A sum of squares for spinless fermions on a graph of five sites and five bonds

The c are fermion operators, and n = c†c. There are N particles. Enclose the lowest eigenvalue E₀ of
  (a) H = −n₁n₂ − n₂n₃ + 2n₂n₄ + 2n₂n₅ − n₄n₅ + (2c†₁c₂ + 2c†₂c₃ − 3c†₂c₄ − 3c†₂c₅ + 2c†₄c₅ + h.c.); N = 3
  (b) H = 4n₁n₂ + 4n₂n₃ + 4n₂n₄ + 4n₂n₅ + n₄n₅ − (2c†₁c₂ + 2c†₂c₃ + c†₂c₄ + c†₂c₅ + 2c†₄c₅ + h.c.); N = 3

Bounds are rounded outwards (lower ones down, upper ones up). Unless stated otherwise, percentages come from the rounded numbers as printed.

(a) The aim is to write the energy as a constant plus squares A†A, whose means cannot be negative. H is unchanged by complex conjugation and the site permutations (1 3) and (4 5). Average the ground state over the group that these generate, and write ≃ between operators that then have equal means. Then H ≃ 8c†₁c₂ − 12c†₂c₄ + 4c†₄c₅ − 2n₁n₂ + 4n₂n₄ − n₄n₅. Take
  A₁ = 3c₁ + 12c₂ + 3c₃ − 9c₄ − 7c₅ − 2n₂c₅
    A₁†A₁ = 9n₁ + 144n₂ + 9n₃ + 81n₄ + 49n₅ + 32n₂n₅ + (36c†₁c₂ + 9c†₁c₃ − 27c†₁c₄ − 21c†₁c₅ + 36c†₂c₃ − 108c†₂c₄ − 84c†₂c₅ − 27c†₃c₄ − 21c†₃c₅ + 63c†₄c₅ − 6n₂c†₁c₅ − 6n₂c†₃c₅ + 18n₂c†₄c₅ + h.c.) ≃ 18n₁ + 144n₂ + 130n₄ + 144c†₁c₂ + 18c†₁c₃ − 192c†₁c₄ − 384c†₂c₄ + 126c†₄c₅ + 32n₂n₄ − 24n₂c†₁c₄ + 36n₂c†₄c₅
  A₂ = 5c†₁ − 10c†₂ + 2c†₃ − 14c†₄ + 6n₂c†₁ − n₂c†₃ + 8n₂c†₄ − 3n₂c†₅
    A₂†A₂ = 325 − 25n₁ − 158n₂ − 4n₃ − 196n₄ − 96n₁n₂ + 3n₂n₃ + 160n₂n₄ − 9n₂n₅ + (110c†₁c₂ − 10c†₁c₃ + 70c†₁c₄ + 10c†₂c₃ − 60c†₂c₄ − 30c†₂c₅ + 28c†₃c₄ − n₂c†₁c₃ − 4n₂c†₁c₄ + 33n₂c†₁c₅ − 22n₂c†₃c₄ + 3n₂c†₃c₅ − 18n₂c†₄c₅ + h.c.) ≃ 325 − 29n₁ − 158n₂ − 196n₄ + 240c†₁c₂ − 20c†₁c₃ + 196c†₁c₄ − 180c†₂c₄ − 93n₁n₂ + 151n₂n₄ − 2n₂c†₁c₃ + 20n₂c†₁c₄ − 36n₂c†₄c₅
  A₃ = n₄ + c†₄c₅ − n₄n₅
    A₃†A₃ = n₄ + n₅ − 2n₄n₅ + (c†₄c₅ + h.c.) ≃ 2n₄ + 2c†₄c₅ − 2n₄n₅
  (Σn − 3) ≃ −3 + 2n₁ + n₂ + 2n₄, whose mean is 0
Let W = A₁†A₁ + A₂†A₂ + 24A₃†A₃ + 9(Σn − 3), and compare it with the energy term by term:
operator | coefficient in W | in 48H
c†₁c₂ | 144 + 240 = 384 | 384
c†₂c₄ | −384 − 180 = −564 | −576
c†₄c₅ | 126 + 24·2 = 174 | 192
n₁n₂ | −93 | −96
n₂n₄ | 32 + 151 = 183 | 192
n₄n₅ | 24·(−2) = −48 | −48
n₁ | 18 − 29 + 9·2 = 7 | 0
c†₁c₃ | 18 − 20 = −2 | 0
c†₁c₄ | −192 + 196 = 4 | 0
n₂c†₁c₄ | −24 + 20 = −4 | 0
n₂ | 144 − 158 + 9 = −5 | 0
n₄ | 130 − 196 + 24·2 + 9·2 = 0 | 0
n₂c†₄c₅ | 36 − 36 = 0 | 0
n₂c†₁c₃ | −2 | 0
1 | 325 + 9·(−3) = 298 | 0
So 48H ≃ W − 298 − 7n₁ + 5n₂ + 2c†₁c₃ − 4c†₁c₄ − 12c†₂c₄ + 18c†₄c₅ − 3n₁n₂ + 9n₂n₄ + 2n₂c†₁c₃ + 4n₂c†₁c₄. As ⟨W⟩ ≥ 0 and products of n's have means in [0, 1] and the other terms in [−½, ½], E₀ ≥ (−298 − 7 − 1 − 2 − 6 − 9 − 3 − 1 − 2)/48 = −329/48 ≥ −6.8542.

For an upper bound, take the state (unnormalized; a ket lists its sites' occupations, and its own creation operators stand in the order of those sites):
  5|11010⟩ − 5|11001⟩ − 5|10110⟩ + 5|10101⟩ − 6|10011⟩ + 5|01110⟩ − 5|01101⟩ + 6|00111⟩ on sites 1, 2, 3, 4 and 5, with ⟨c†₁c₂⟩ = ⟨c†₂c₃⟩ = −25/111, ⟨c†₂c₄⟩ = ⟨c†₂c₅⟩ = 10/37, ⟨c†₄c₅⟩ = −25/74, ⟨n₁n₂⟩ = ⟨n₂n₃⟩ = ⟨n₂n₄⟩ = ⟨n₂n₅⟩ = 25/111, ⟨n₄n₅⟩ = 12/37
This gives 8·(−25/111) − 12·(10/37) + 4·(−25/74) = −710/111 from the hopping and 2·(25/111) − 12/37 = 14/111 from the interaction. So ⟨H⟩ = −232/37 ≤ −6.2702.

Hence −6.8542 ≤ E₀ ≤ −6.2702, a gap of 9.1% of the energy that the trial state gains by hopping (6.396). Numerically (uncertified) E₀ ≈ −6.2792, so the lower bound has 98% of the slack. Of the unrounded lower bound's slack in the ground state, in shares rounded to add up, the squares in turn hold 4%, 22%, 0%, and the leftover terms 74%.

(b) Average as before. Then H ≃ −8c†₁c₂ − 4c†₂c₄ − 4c†₄c₅ + 8n₁n₂ + 8n₂n₄ + n₄n₅. Take
  A₁ = n₂c₄ − n₂c₅
    A₁†A₁ = n₂n₄ + n₂n₅ − (n₂c†₄c₅ + h.c.) ≃ 2n₂n₄ − 2n₂c†₄c₅
  A₂ = 11c†₁ + 7c†₂ + 2c†₃ + c†₄ + 2c†₅ − 7n₁c†₂ − 11n₂c†₁ − 2n₂c†₃
    A₂†A₂ = 179 − 170n₁ − 174n₂ − 4n₃ − n₄ − 4n₅ + 170n₁n₂ + 4n₂n₃ − (22c†₁c₃ + 11c†₁c₄ + 22c†₁c₅ + 7c†₂c₄ + 14c†₂c₅ + 2c†₃c₄ + 4c†₃c₅ + 2c†₄c₅ − 7n₁c†₂c₄ − 14n₁c†₂c₅ − 22n₂c†₁c₃ − 11n₂c†₁c₄ − 22n₂c†₁c₅ − 2n₂c†₃c₄ − 4n₂c†₃c₅ + h.c.) ≃ 179 − 174n₁ − 174n₂ − 5n₄ − 44c†₁c₃ − 78c†₁c₄ − 42c†₂c₄ − 4c†₄c₅ + 174n₁n₂ + 42n₁c†₂c₄ + 44n₂c†₁c₃ + 78n₂c†₁c₄
  A₃ = 8 − 31n₂ − 7n₃ − 7c†₁c₂ + 7c†₂c₁ + 6c†₂c₃ + 6c†₂c₅ (a G condition, as squares of one-body operators are called)
    A₃†A₃ = 64 + 49n₁ + 514n₂ − 27n₃ + 36n₅ − 98n₁n₂ + 398n₂n₃ − 36n₂n₅ − (217c†₁c₂ − 42c†₁c₃ − 42c†₁c₅ + 138c†₂c₃ + 138c†₂c₅ − 36c†₃c₅ + 42n₂c†₁c₃ + 42n₂c†₁c₅ + 36n₂c†₃c₅ + 42n₃c†₂c₅ + h.c.) ≃ 64 + 22n₁ + 514n₂ + 36n₄ − 710c†₁c₂ + 84c†₁c₃ + 156c†₁c₄ − 276c†₂c₄ + 300n₁n₂ − 36n₂n₄ − 84n₁c†₂c₄ − 84n₂c†₁c₃ − 156n₂c†₁c₄
  A₄ = c†₂c†₄ + c†₂c†₅ (a Q condition, as squares of pairs c†c† are called)
    A₄†A₄ = 2 − 2n₂ − n₄ − n₅ + n₂n₄ + n₂n₅ − (c†₄c₅ − n₂c†₄c₅ + h.c.) ≃ 2 − 2n₂ − 2n₄ − 2c†₄c₅ + 2n₂n₄ + 2n₂c†₄c₅
  (Σn − 3) ≃ −3 + 2n₁ + n₂ + 2n₄, whose mean is 0
Let W = 176A₁†A₁ + 2A₂†A₂ + A₃†A₃ + 176A₄†A₄ + 163(Σn − 3):
operator | in W | in 90H
c†₁c₂ | −710 | −720
c†₂c₄ | 2·(−42) − 276 = −360 | −360
c†₄c₅ | 2·(−4) + 176·(−2) = −360 | −360
n₁n₂ | 2·174 + 300 = 648 | 720
n₂n₄ | 176·2 − 36 + 176·2 = 668 | 720
n₄n₅ | 0 | 90
n₂c†₄c₅ | 176·(−2) + 176·2 = 0 | 0
n₄ | 2·(−5) + 36 + 176·(−2) + 163·2 = 0 | 0
c†₁c₄ | 2·(−78) + 156 = 0 | 0
n₂c†₁c₄ | 2·78 − 156 = 0 | 0
n₁c†₂c₄ | 2·42 − 84 = 0 | 0
n₁ | 2·(−174) + 22 + 163·2 = 0 | 0
n₂ | 2·(−174) + 514 + 176·(−2) + 163 = −23 | 0
c†₁c₃ | 2·(−44) + 84 = −4 | 0
n₂c†₁c₃ | 2·44 − 84 = 4 | 0
1 | 2·179 + 64 + 176·2 + 163·(−3) = 285 | 0
So 90H ≃ W − 285 + 23n₂ − 10c†₁c₂ + 4c†₁c₃ + 72n₁n₂ + 52n₂n₄ + 90n₄n₅ − 4n₂c†₁c₃. Thus E₀ ≥ (−285 − 5 − 2 − 2)/90 = −49/15 ≥ −3.2667.

For an upper bound, take the state:
  |11100⟩ − |11010⟩ − |11001⟩ − 5|10110⟩ − 5|10101⟩ − |01110⟩ − |01101⟩ on sites 1, 2, 3, 4 and 5, with ⟨c†₁c₂⟩ = ⟨c†₂c₃⟩ = 2/11, ⟨c†₂c₄⟩ = ⟨c†₂c₅⟩ = 1/11, ⟨c†₄c₅⟩ = 27/55, ⟨n₁n₂⟩ = ⟨n₂n₃⟩ = 3/55, ⟨n₂n₄⟩ = ⟨n₂n₅⟩ = 2/55, ⟨n₄n₅⟩ = 0
This gives −8·(2/11) − 4·(1/11) − 4·(27/55) = −208/55 from the hopping and 8·(3/55) + 8·(2/55) = 8/11 from the interaction. So ⟨H⟩ = −168/55 ≤ −3.0545.

Hence −3.2667 ≤ E₀ ≤ −3.0545, a gap of 5.6% of the energy that the trial state gains by hopping (3.782). Numerically E₀ ≈ −3.0634, so the lower bound has 96% of the slack. The squares hold 0%, 6%, 7%, 0%, and the leftover terms 87%.